Sums of squares for the gap of a qubit chain with a matrix-product ground state

On an infinite chain with the states |0⟩, |1⟩, Ω has amplitudes ⋯A(s₁)A(s₂)⋯, where
A(0) = [[2,−2], [0,−1]]
A(1) = [[0,2], [−2,−2]]
In H = Σhᵢ, each h projects 3 adjacent sites on the kernel of their density matrix in Ω. Bound the bulk gap Δ.

All bounds are rounded outwards (lower ones down, upper ones up). The percentage after “at least” comes from the printed bounds, and is rounded down.

The entries of A(s₁)A(s₂)A(s₃) give the 3-site states that occur in Ω:
(1,1): 8|000⟩ + 4|001⟩ + 8|010⟩ − 16|011⟩ + 4|101⟩ − 8|110⟩ + 8|111⟩
(1,2): −6|000⟩ + 12|001⟩ − 16|010⟩ − 8|011⟩ + 2|100⟩ + 4|101⟩ + 12|110⟩
(2,1): −2|001⟩ + 4|010⟩ − 4|011⟩ − 8|100⟩ − 12|101⟩ + 8|110⟩
(2,2): −|000⟩ − 2|001⟩ − 6|010⟩ + 2|100⟩ − 20|101⟩ − 8|110⟩ + 8|111⟩
They span 4 of 8 dimensions. Products of length 2 span all 2×2 matrices and 3 sites have exactly 4 zero-energy states. So on any longer stretch those differ only by their end indices, and Ω is the infinite chain's only one. The range of h is the orthogonal complement, spanned by these orthogonal vectors (squared norms in brackets):
φ₁ = 2|001⟩ + |011⟩ − 2|100⟩ − |110⟩ (10)
φ₂ = 2|000⟩ − 2|001⟩ − 3|010⟩ − 2|011⟩ − 2|100⟩ − 2|110⟩ − 4|111⟩ (45)
φ₃ = 6|001⟩ + 4|010⟩ − |011⟩ + 6|100⟩ − 4|101⟩ − |110⟩ − 8|111⟩ (170)
φ₄ = 24|000⟩ + 4|001⟩ − 4|010⟩ + 8|011⟩ + 4|100⟩ − 2|101⟩ + 8|110⟩ + 3|111⟩ (765)

The transfer map E(X) = ΣA(s)XA(s)ᵀ is [[4,−4,−4,8], [0,−2,−4,−2], [0,−4,−2,−2], [4,4,4,5]] on X₁₁,X₁₂,X₂₁,X₂₂. From (x − 2)(x − 10)(x² + 7x + 20) = 0 its top eigenvalue is λ = 10, with left eigenvector L = [[8,1], [1,12]] and right R = [[12,−1], [−1,8]]. The next in modulus is 4.47e^(±0.79πi), so the correlation length is 1.24.

Upper bound. Superpose, with phases zˣ = e^(ikx), the states in which site x has B in place of A, where B(0) = 3e₁₂, B(1) = 4e₁₁ − 4e₂₁ + 3e₂₂ in matrix units eᵢⱼ. A term of H feels only the copies with B under it, and each φ contributes:
φ | N = ⟨φ|BAA + zABA + z²AAB⟩ | tr(N†LNR)/‖φ‖²
φ₁ | (−8+4z+32z²)e₁₁ + (36+10z+24z²)e₁₂ + (44+6z−8z²)e₂₁ + (−48−4z+24z²)e₂₂ | 81268 + 17328 cos k − 27840 cos 2k
φ₂ | (32−16z−16z²)e₁₁ + (36+94z+24z²)e₁₂ + (−56−84z−56z²)e₂₁ + (−138−85z−36z²)e₂₂ | 4821872/45 + (592192/5) cos k + (102784/3) cos 2k
φ₃ | (136+156z+128z²)e₁₁ + (68−6z+120z²)e₁₂ + (−268−118z+8z²)e₂₁ + (16−148z−120z²)e₂₂ | 10357116/85 + (7943824/85) cos k + (142016/17) cos 2k
φ₄ | (152−244z−48z²)e₁₁ + (−184+260z+288z²)e₁₂ + (−56+28z+112z²)e₂₁ + (352+216z+48z²)e₂₂ | 40294112/765 + (16924288/765) cos k − (1284608/153) cos 2k
The sum 6170000/17 + (38456000/153) cos k + (976000/153) cos 2k, over λ³tr(LR) = 190000, is the energy per site: 95/153 at k = π. Copies 0,1,2,3 sites apart overlap by 258/95, −43/9500, 0.505, −0.0703, and the Fourier sum of all overlaps is the squared norm per site, 19/5. So Δ ≤ 25/153. The single mode Σₓe^(ikx)(Oₓ − ⟨O⟩)Ω with O = |0⟩⟨0| and k = π gives 0.520. Optimizing B on 1, 2, 3, 4, 5, 6 sites (4, 8, 16, 32, 64, 128 parameters, 0.1 s) gives Δ ≤ 25/153, 25/153, 25/153, 25/153, 25/153, 25/153 at k = π.

A short certificate, checked exactly, is M = (1/2){h₁,h₂} + (1/2){h₂,h₃} + {h₁,h₃} + (22/153)h₁ + (28/51)h₂ + (22/153)h₃ ≥ 0, with h² = h. The anticommutators have total weight 1 at each distance up to 2, as in H², and farther terms commute and have products ≥ 0. So the translates of M add up to at most H² − (25/153)H, and Δ ≥ 25/153.

Lower bounds. Let εₘ be the least nonzero level of m consecutive terms with open ends. Terms more than 2 apart commute, so their products are ≥ 0, and ‖h‖ ≤ 1. Squaring the block and adding its translates, as Knabe did, then gives Δ ≥ (mεₘ − 2²)/(m − 2), which no length below makes positive. More flexibly, a semidefinite program makes Σᵢⱼhᵢhⱼ/(m − |i − j|) − γΣhᵢ/m + Y⊗1 − 1⊗Y ≥ 0 on the block, where Y acts on the excited states of m − 1 terms, within each class of strings that they connect. Over all translates Y cancels and only distant products are missing, so H² ≥ γH and Δ ≥ γ.
m | largest matrix | εₘ ≥ | unknowns in Y | γ | seconds
3 | 32 | 0.2861 | 78 | 0.163398 | 0.03
4 | 64 | 0.2251 | – | not run | <0.01
5 | 128 | 0.1983 | – | not run | 0.01
6 | 256 | 0.1850 | – | not run | 0.04
7 | 512 | 0.1776 | – | not run | 0.2

What mattered at m = 3. Each version of that inequality is limited by a worst block state (uncertified), whose products at distance 0, 1, … add up to about the best γ, in units of its energy. With Y = 0 it has 21, 58, 21% of its energy on successive terms (averaged over degenerate states), whereas Y forces equal shares.
version | products by distance | γ
Y = 0 | 1.0000, −1.1485, 0.1635 | 0.0150
full | 1.000, −1.098, 0.261 | 0.163398

So Δ = 25/153 exactly. The level ε₇ exceeds Δ by at least 8.6%. A ring of 14 sites has gap 0.163 (uncertified), but these bounds are for the infinite chain.